Frustrated array of π junctions on the maple-leaf lattice: moment bootstrap

On the infinite maple-leaf lattice (the 3.3.3.3.6 tiling, whose bonds form disjoint hexagons, disjoint triangles and dimers), each site has a phase θ and an integer charge n = −i∂/∂θ. A site has 2 hexagon bonds, 2 triangle bonds and 1 dimer bond. With θ_ij = θ_i − θ_j,
H = ½ Σ n_i² + Σ_hexagon cos θ_ij + 2 Σ_triangle cos θ_ij + Σ_dimer cos θ_ij.
Bound the ground-state energy per site, e.

Bounds and proved ranges are rounded outwards (lower ends down, upper ends up). Gaps come from the rounded bounds.

A first lower bound is an uncertainty relation. Let C + iS = −Σ_hexagon exp i(θ − θ_j) − 2 Σ_triangle exp i(θ − θ_j) − exp i(θ − θ_dimer) around a site, so that C² + S² ≤ 49. For A = n − i(1/4)S, A†A ≥ 0 reads n² ≥ ¼C − (1/16)S². A site's energy is at least ½n² − ½C ≥ (1/32)C² − (3/8)C − 49/32, so e ≥ −85/32.

Trial states give the upper bounds −0.820 from a mean-field product with |⟨exp iθ⟩| = 0.84 to 0.86; −0.858 from a product of clusters of 3 sites.

The bootstrap works with the moments of a large periodic lattice's ground state, which stays a ground state when averaged over the space group, complex conjugation, the global phase and (θ, n) → (−θ, −n). Let 1 be a neighbour of site 0 across a hexagon bond, 2 be a neighbour across a triangle bond and 3 be a neighbour across a dimer bond, with a prime for another such neighbour, and average over the choices. Products are Weyl-ordered. Then
e = ½⟨n²⟩ + ⟨cos(θ₀ − θ₁)⟩ + 2⟨cos(θ₀ − θ₂)⟩ + ½⟨cos(θ₀ − θ₃)⟩.
Minimizing this under constraints that the ground state obeys gives a lower bound. For any operators O, the matrix ⟨O†O′⟩ is positive (positivity), and ⟨[H, O]⟩ = 0 (stationarity). As no O can lower the energy, the matrix G(O, O′) = ½⟨O†[H, O′] + O′†[H, O]⟩ is positive too (stability). For example,
⟨[H, n₀ exp i(θ₀ − θ₁)]⟩ = 1/2 + ½⟨cos(θ₁ − θ₁′)⟩ + 2⟨cos(θ₁ − θ₂)⟩ + ½⟨cos(θ₁ − θ₃)⟩ − ⟨n₀n₁ cos(θ₀ − θ₁)⟩ + ⟨n₀² cos(θ₀ − θ₁)⟩ − ½⟨cos(2θ₀ − 2θ₁)⟩ − ½⟨cos(2θ₀ − θ₁ − θ₁′)⟩ − 2⟨cos(2θ₀ − θ₁ − θ₂)⟩ − ½⟨cos(2θ₀ − θ₁ − θ₃)⟩ = 0
⟨[H, n₀ exp i(θ₀ − θ₂)]⟩ = 1 + ⟨cos(θ₁ − θ₂)⟩ + ⟨cos(θ₂ − θ₂′)⟩ + ½⟨cos(θ₂ − θ₃)⟩ − ⟨n₀n₂ cos(θ₀ − θ₂)⟩ + ⟨n₀² cos(θ₀ − θ₂)⟩ − ⟨cos(2θ₀ − 2θ₂)⟩ − ⟨cos(2θ₀ − θ₁ − θ₂)⟩ − ⟨cos(2θ₀ − θ₂ − θ₂′)⟩ − ½⟨cos(2θ₀ − θ₂ − θ₃)⟩ = 0
G(n, n) = −⟨cos(θ₀ − θ₁)⟩ − 2⟨cos(θ₀ − θ₂)⟩ − ½⟨cos(θ₀ − θ₃)⟩
G(exp(iθ), exp(iθ)) = 1/2
G(n exp(iθ), n exp(iθ)) = 1/8 + (3/2)⟨n²⟩ − ⟨cos(θ₀ − θ₁)⟩ − 2⟨cos(θ₀ − θ₂)⟩ − ½⟨cos(θ₀ − θ₃)⟩
G(exp(iθ), n exp(iθ)) = 1/4 + ⟨n²⟩

The first rung is positivity for the operators 1, n₀, and n_j and exp ±iθ_0j for the 5 neighbours j of site 0. Later rungs add stationarity and stability, which grow with the moments in use, and these groups of operators (not counting any that the first rung has):
phases (30 operators): exp iθ within three steps
far (41 operators): n and exp iθ_ij on bonds with an end within one step
two-step (38 operators): exp iθ_ik for two-step paths ijk that contain site 0
doubles (10 operators): exp 2iθ_ij on bonds at site 0
kicks (32 operators): exp iθ_i times 1, n_i, n_j or exp iθ_ij on the same bonds
currents (20 operators): n_i exp ±iθ_ij there
Each dual certificate is checked in interval arithmetic. Its residual is controlled by a priori bounds from ⟨n²⟩ ≤ 7.1, which holds because e is at most the energy of n = 0.

Each row keeps the earlier constraints. Where there was a choice, the first column shows the gap that each candidate would leave, and the best was taken. Gaps to −0.858 are relative to the best trial state's gain over the state n = 0, which is 0.858.
gap if added | added | moments | largest matrix | e ≥ | gap | seconds (other candidates excluded)
– | first rung | 30 | 17 | −1.266 | 48% | 0.02
phases 48%, far 45%, two-step 37%, doubles 47%, kicks 35%, currents 35%, stationarity 48%, stability 48% | kicks | 137 | 32 | −1.160 | 35% | 0.04
phases 32%, far 31%, two-step 31%, doubles 35%, currents 35%, stationarity 35%, stability 35% | two-step | 377 | 55 | −1.124 | 31% | 0.1
phases 30%, far 30%, doubles 31%, currents 27%, stationarity 30%, stability 31% | currents | 425 | 75 | −1.088 | 27% | 0.2
phases 26%, far 26%, doubles 26%, stationarity 26%, stability 27% | far | 731 | 108 | −1.079 | 26% | 0.5
phases 26%, doubles 25%, stationarity 25%, stability 26% | doubles | 940 | 118 | −1.070 | 25% | 0.9
phases 25%, stationarity 24%, stability 24% | stationarity | 940 | 118 | −1.067 | 24% | 0.8
phases 24%, stability 24% | stability | 2376 | 118 | −1.062 | 24% | 12
– | phases | 3218 | 118 | −1.062 | 24% | 26
The last rung has 418 stationarity equations. Its gap is 27% without currents, 25% without far, 25% without two-step, 25% without doubles and still 24% without any one of stationarity, stability, phases or kicks.

Some optimal moments of the first and last rungs follow. They are uncertified, and quantities at an optimum use their unrounded values. Extremizing a moment on the last rung, with the energy held below the best trial state's, proves a range for it. A dash marks a first-rung moment that isn't in e, or a range that wasn't calculated.
moment | first rung | last rung | proved range
⟨n²⟩ | 0.49 | 0.72 | 0.43 to 0.91
⟨cos(θ₀ − θ₁)⟩ | −0.57 | −0.64 | −0.74 to −0.21
⟨cos(θ₀ − θ₂)⟩ | −0.42 | −0.39 | −0.40 to −0.24
⟨cos(θ₀ − θ₃)⟩ | −0.193 | −0.010 | –
⟨n₀n₁⟩ | – | −0.137 | –
⟨cos(2θ₀ − 2θ₁)⟩ | – | 0.156 | –
At the last optimum, G(exp(iθ), n exp(iθ))² ≤ G(exp(iθ), exp(iθ)) G(n exp(iθ), n exp(iθ)) reads 0.970² ≤ 0.500 × 2.63. In all, −1.062 ≤ e ≤ −0.858. Fitted to the last rung's moments, the operator A ≈ n₀ + 0.56i Σ_hexagon sin θ_0j + 0.75i Σ_triangle sin θ_0j + 0.45i Σ_dimer sin θ_0j + 0.078i Σ_hexagon sin 2θ_0j + 0.13i Σ_triangle sin 2θ_0j + 0.09i Σ_dimer sin 2θ_0j has ⟨A†A⟩ = 0.025 before rounding, against 0.72 for its first term alone, so its square is a nearly tight constraint.

With kicks, two-step, currents, far and doubles added, at other Josephson couplings:
factor | e ≥ | trial state's e | ⟨n²⟩
1/4 | −0.138 | −0.077 | 0.02 to 0.50
1/2 | −0.41 | −0.28 | 0.09 to 0.93
2 | −2.56 | −2.15 | 0.35 to 2.55
4 | −5.75 | −4.96 | 0.50 to 4.25